Local energies of the spin-½ XY trimerized chain

Each cell n ∈ ℤ has spins aₙ, bₙ and cₙ of length ½ (ħ = 1), and

H = Σₙ [−aˣₙbˣₙ − bˣₙcˣₙ − 0.75 (aʸₙbʸₙ + bʸₙcʸₙ) − 1.5 cˣₙaˣₙ₊₁ − 1.125 cʸₙaʸₙ₊₁].

Bound the ground-state energy per cell, e, by Barta's inequality with Jastrow functions.

Bounds are rounded outwards (lower ones down, upper ones and ⟨H⟩ up). Gaps come from the printed bounds.

No off-diagonal element in the z basis is positive. The ground state is then nonnegative, so for any ψ > 0, e is an average of the local energy Hψ/ψ per cell over configurations, and at least its minimum. A pattern lists the sites in the order a₁, b₁, c₁, a₂, … and repeats.

For ψ = 1 the local energy is −0.21875 on ↑↑↑, −1.15625 on ↑↑↓, −0.96875 on ↑↓↑, −0.6875 on ↑↑↑↑↑↓, −1.0625 on ↑↑↓↑↓↑ and −1.53125 on ↑↓↑↓↑↓, and a search of all patterns finds nothing lower than −1.53125.

For ψ = Πₙ u^(2 (aᶻₙbᶻₙ + bᶻₙcᶻₙ)) v^(2 cᶻₙaᶻₙ₊₁), lowering aᶻₙ and lowering bᶻₙ multiplies ψ by u^(−2cᶻₙ) v^(−2cᶻₙ₋₁); lowering aᶻₙ and raising bᶻₙ, by u^(2cᶻₙ) v^(−2cᶻₙ₋₁); lowering bᶻₙ and lowering cᶻₙ, by u^(−2aᶻₙ) v^(−2aᶻₙ₊₁); lowering bᶻₙ and raising cᶻₙ, by u^(−2aᶻₙ) v^(2aᶻₙ₊₁); lowering cᶻₙ and lowering aᶻₙ₊₁, by u^(−2bᶻₙ − 2bᶻₙ₊₁); lowering cᶻₙ and raising aᶻₙ₊₁, by u^(−2bᶻₙ + 2bᶻₙ₊₁) (with the values before the move).

pattern | local energy | at u = 7/8, v = 4/5
↑↑↑ | −0.09375u⁻² − 0.125u⁻¹v⁻¹ | −0.3010
↑↑↓ | −0.65625 − 0.4375u⁻¹v − 0.0625uv | −1.1000
↑↓↑ | −0.875uv⁻¹ − 0.09375u² | −1.0288
↑↑↑↑↑↓ | −21/64 − (3/64)u⁻² − 0.03125(u⁻¹v⁻¹ + uv⁻¹) − 0.25u⁻¹v | −0.6967
↑↑↓↑↓↓ | −(21/64)(u⁻² + u²) − 0.4375u⁻¹v − 0.0625uv | −1.1235
↑↓↑↓↑↓ | −0.875uv − 0.65625u² | −1.1149
↑↑↓↓↑↑↓↓↑↑↓↓ | −(21/64)u⁻² − 0.4375u⁻¹v⁻¹ − 0.0625uv − (3/64)u² | −1.13321

Each piece of the local energy depends on at most four consecutive spins, so a configuration is a path through overlapping words, and the lowest is a cycle. The table shows a few, including the lowest from a search of them all, the pattern ↑↑↓↓↑↑↓↓↑↑↓↓, so e ≥ −1.1333.

A matrix-product state of bond dimension 32 gives e ≤ −1.012. Each row below optimizes one factor for every product of z components of its type and of even degree. Distances count places in the order above. The factors printed above were simplified, so a row of the same type can do better. A gap is the distance to −1.012 as a fraction of |e| ≈ 1.012.

products | factors | e ≥ | gap | some lowest patterns | ⟨H⟩ in ψ | time
pairs, distance ≤ 1 | 3 | −1.125 | 11% | ↑↑↓↑↓↓, ↑↓↑↓↑↓, ↓↑↑↓↓↑ | −0.959 | 0.04 s
pairs, distance ≤ 2 | 6 | −1.104 | 9.1% | ↑↑↑↓↓↓, ↑↑↓↑↓↓, ↑↑↓↓↓↑ | −0.997 | 0.03 s
pairs, distance ≤ 3 | 9 | −1.055 | 4.2% | ↑↑↑↓↓↓, ↑↑↓↑↓↓, ↑↑↓↓↓↑ | −1.0049 | 0.03 s
pairs, distance ≤ 4 | 12 | −1.052 | 4.0% | ↑↑↑, ↑↑↑↓↓↓, ↑↑↓↑↓↓ | −1.0063 | 0.07 s
pairs, distance ≤ 5 | 15 | −1.045 | 3.3% | ↑↑↑, ↑↑↓↑↓↓, ↑↓↑↓↑↓ | −1.0058 | 0.2 s
pairs, distance ≤ 6 | 18 | −1.042 | 3.0% | ↑↑↑, ↑↑↓↑↓↓, ↑↓↑↓↑↓ | not computed | 0.8 s
degree ≤ 4, distance ≤ 3 | 12 | −1.054 | 4.2% | ↑↑↑↓↓↓, ↑↑↓↑↓↓, ↑↑↓↓↓↑ | −1.0055 | 0.05 s
degree ≤ 4, distance ≤ 4 | 24 | −1.048 | 3.6% | ↑↑↑, ↑↑↑↓↓↓, ↑↑↓↑↓↓ | −1.0094 | 0.1 s

So local energies and that state give −1.042 ≤ e ≤ −1.012. The lower bound comes from the optimized factors of the row “pairs, distance ≤ 6”, by a separate certificate that is not printed. For comparison, locally translation-invariant density matrices on eight spins give e ≥ −1.024 (0.5 s), a gap of 0.012, which is 2.5 times narrower than the 0.030 of local energies. Altogether, with those density matrices, −1.024 ≤ e ≤ −1.012.